Is there a gap in a qubit chain with the moves 0100 ↔ 1000, 0110 ↔ 1010 and 1011 ↔ 1101?

Each site of an infinite chain has the states |0⟩, |1⟩, and H = Σhᵢ, where hᵢ acts on 4 consecutive sites as P₁ + P₂ + P₃ + P₄, with orthogonal projectors on
P₁: |0100⟩ − |1000⟩
P₂: 2|0110⟩ − 3|1010⟩
P₃: 2|1011⟩ − |1101⟩
P₄: the span of |0010⟩, |0111⟩, |1110⟩
Bound Δ, the infimum of the positive spectrum over all finite defects and domain walls between zero-energy states.

All bounds are rounded outwards (lower ones down, upper ones up). The percentage width comes from the printed bounds, as does the percentage after “at least”, which is rounded down.

The moves conserve the count N(1). Up to period 3, the repeating patterns on which no term acts are 0 and 1.

Upper bounds. H maps a finite defect in such patterns only to other shapes and positions of it, and any positive level among these is at least Δ (z is the Bloch phase per step, tried at ±1). A search of hundreds of defects for low levels gave these examples:
- …111 0 111… only hops, in steps of 1. On it 5H = 15 − 2z − 2z⁻¹. At z = 1 this is 11/5.
- …000 111… cannot move. On it H = 1.
- …000 11 000… reaches more than 1000 shapes. Keeping 3, 10, 40, 200, 1000 of them, always adding the narrowest neighbour (widths up to 4, 11, 41, 201, 1001), and minimizing ⟨H²⟩/⟨H⟩, which ignores zero modes, gives Δ ≤ 0.401, 0.389966, 0.389966, 0.389966, 0.389966, the last at z = 1.

On 5 sites, h₁+h₂ splits the strings on which it acts into connected classes. Those with the lowest nonzero levels are:
00010 (and 6 more with this spectrum): 1
00100 01000 10000: [[3,−1,0], [−1,2,−1], [0,−1,1]]/2, characteristic polynomial (x − 1)(4x² − 8x + 1), eigenvalues (2 − √3)/2, 1, (2 + √3)/2
01011 01101 10101: [[52,−26,0], [−26,33,−30], [0,−30,45]]/65, characteristic polynomial x(65x² − 130x + 61), eigenvalues 0, (65 − 2√65)/65, (65 + 2√65)/65
01100 10100 11000: [[8,−12,0], [−12,31,−13], [0,−13,13]]/26, characteristic polynomial x(26x² − 52x + 17), eigenvalues 0, (26 − 3√26)/26, (26 + 3√26)/26
10110 11010: [[72,−56], [−56,58]]/65, characteristic polynomial 65x² − 130x + 16, eigenvalues (65 − 7√65)/65, (65 + 7√65)/65
10111 11011 11101: [[9,−2,0], [−2,5,−2], [0,−2,6]]/5, eigenvalues 3/5, 7/5, 2

On 7 sites, h₁+h₂+h₃+h₄ has these lowest classes:
0010011 0100011 1000011: [[3,−1,0], [−1,2,−1], [0,−1,1]]/2, characteristic polynomial (x − 1)(4x² − 8x + 1), eigenvalues (2 − √3)/2, 1, (2 + √3)/2
0010110 0011010 0100110 0101010 1000110 1001010: [[274,−112,0,0,0,0], [−112,156,0,−60,0,0], [0,0,105,−60,−65,0], [0,−60,−60,180,0,0], [0,0,−65,0,105,−60], [0,0,0,0,−60,220]]/130, eigenvalues 0.126, 0.516, 1.02, 1.71, …
the 9 strings connected to 0010111: eigenvalues 0.115, 0.340, 0.816, 1.42, …
0011001 0101001 0110001 1001001 1010001 1100001: [[8,−12,0,0,0,0], [−12,31,−13,0,0,0], [0,−13,21,0,−12,0], [0,0,0,39,−13,0], [0,0,−12,−13,44,−13], [0,0,0,0,−13,13]]/26, characteristic polynomial 1352x⁶ − 8112x⁵ + 17654x⁴ − 17004x³ + 6993x² − 980x + 16, eigenvalues 0.0187, 0.237, 0.577, 1.23, …
the 9 strings connected to 0101100: eigenvalues 0.129, 0.421, 0.570, 1.39, …
0101110 0110110 0111010 1010110 1011010 1100110 1101010: [[182,−26,0,0,0,0,0], [−26,105,−56,−30,0,0,0], [0,−56,188,0,0,0,0], [0,−30,0,117,−56,0,0], [0,0,0,−56,130,0,−56], [0,0,0,0,0,20,−30], [0,0,0,0,−56,−30,103]]/65, eigenvalues 0.0892, 0.627, 1.09, 1.86, …

Lower bounds. Let εₘ be the least nonzero level of m consecutive terms with open ends. Terms more than 3 apart commute, so their products are ≥ 0, and ‖h‖ ≤ 1. Squaring the block and adding its translates, as Knabe did, then gives Δ ≥ (mεₘ − 3²)/(m − 3), which no length below makes positive. More flexibly, a semidefinite program makes Σᵢⱼhᵢhⱼ/(m − |i − j|) − γΣhᵢ/m + Y⊗1 − 1⊗Y ≥ 0 on the block, where Y acts on the excited states of m − 1 terms, within each class of strings that they connect. Over all translates Y cancels and only distant products are missing, so H² ≥ γH and Δ ≥ γ.
m | largest matrix | εₘ ≥ | in the class of | unknowns in Y | γ | seconds
4 | 10 | 0.0187 | 0011001 | 120 | fails (≈ −0.097) | 0.07
5 | 19 | 0.0187 | 00110011 | 393 | 0.186 | 0.3
6 | 34 | 0.1288 | 010110011 | 1322 | 0.353 | 1
7 | 66 | 0.1445 | 0101110011 | 4632 | 0.389896 | 15
8 | 121 | 0.1464 | 00000010011 | – | not run | 0.2
9 | 237 | 0.1464 | 000000010011 | – | not run | 0.5

What mattered at m = 6. Each version of that inequality is limited by a worst block state (uncertified), whose products at distance 0, 1, … add up to about the best γ, in units of its energy. With Y = 0 it has 49, 2, 25, 24, ≈0, ≈0% of its energy on successive terms, whereas Y forces equal shares.
version | % of its energy in the leading parts of h | products by distance | γ
Y = 0 | P₄: 52, P₁: 28, P₂: 20 | 1.000, 0.076, −0.739, −0.767, ≈0, ≈0 | none
no products beyond distance 3 | P₁: 48, P₄: 46, P₂: 6 | 1.0000, −0.1373, −0.2767, −0.5242 | 0.0618
full | P₂: 68, P₁: 13, P₄: 11, P₃: 8 | 1.000, −0.028, −0.593, −0.200, 0.092, 0.083 | 0.353

So 0.389896 ≤ Δ ≤ 0.389966, a width of 0.018% of the upper bound. The level ε₉ ≤ 0.1465, with 38, 57, 5, <1, ≈0, ≈0, ≈0, ≈0, ≈0% of its energy on successive terms, lies at least 62% below Δ: the ends put it inside the bulk gap.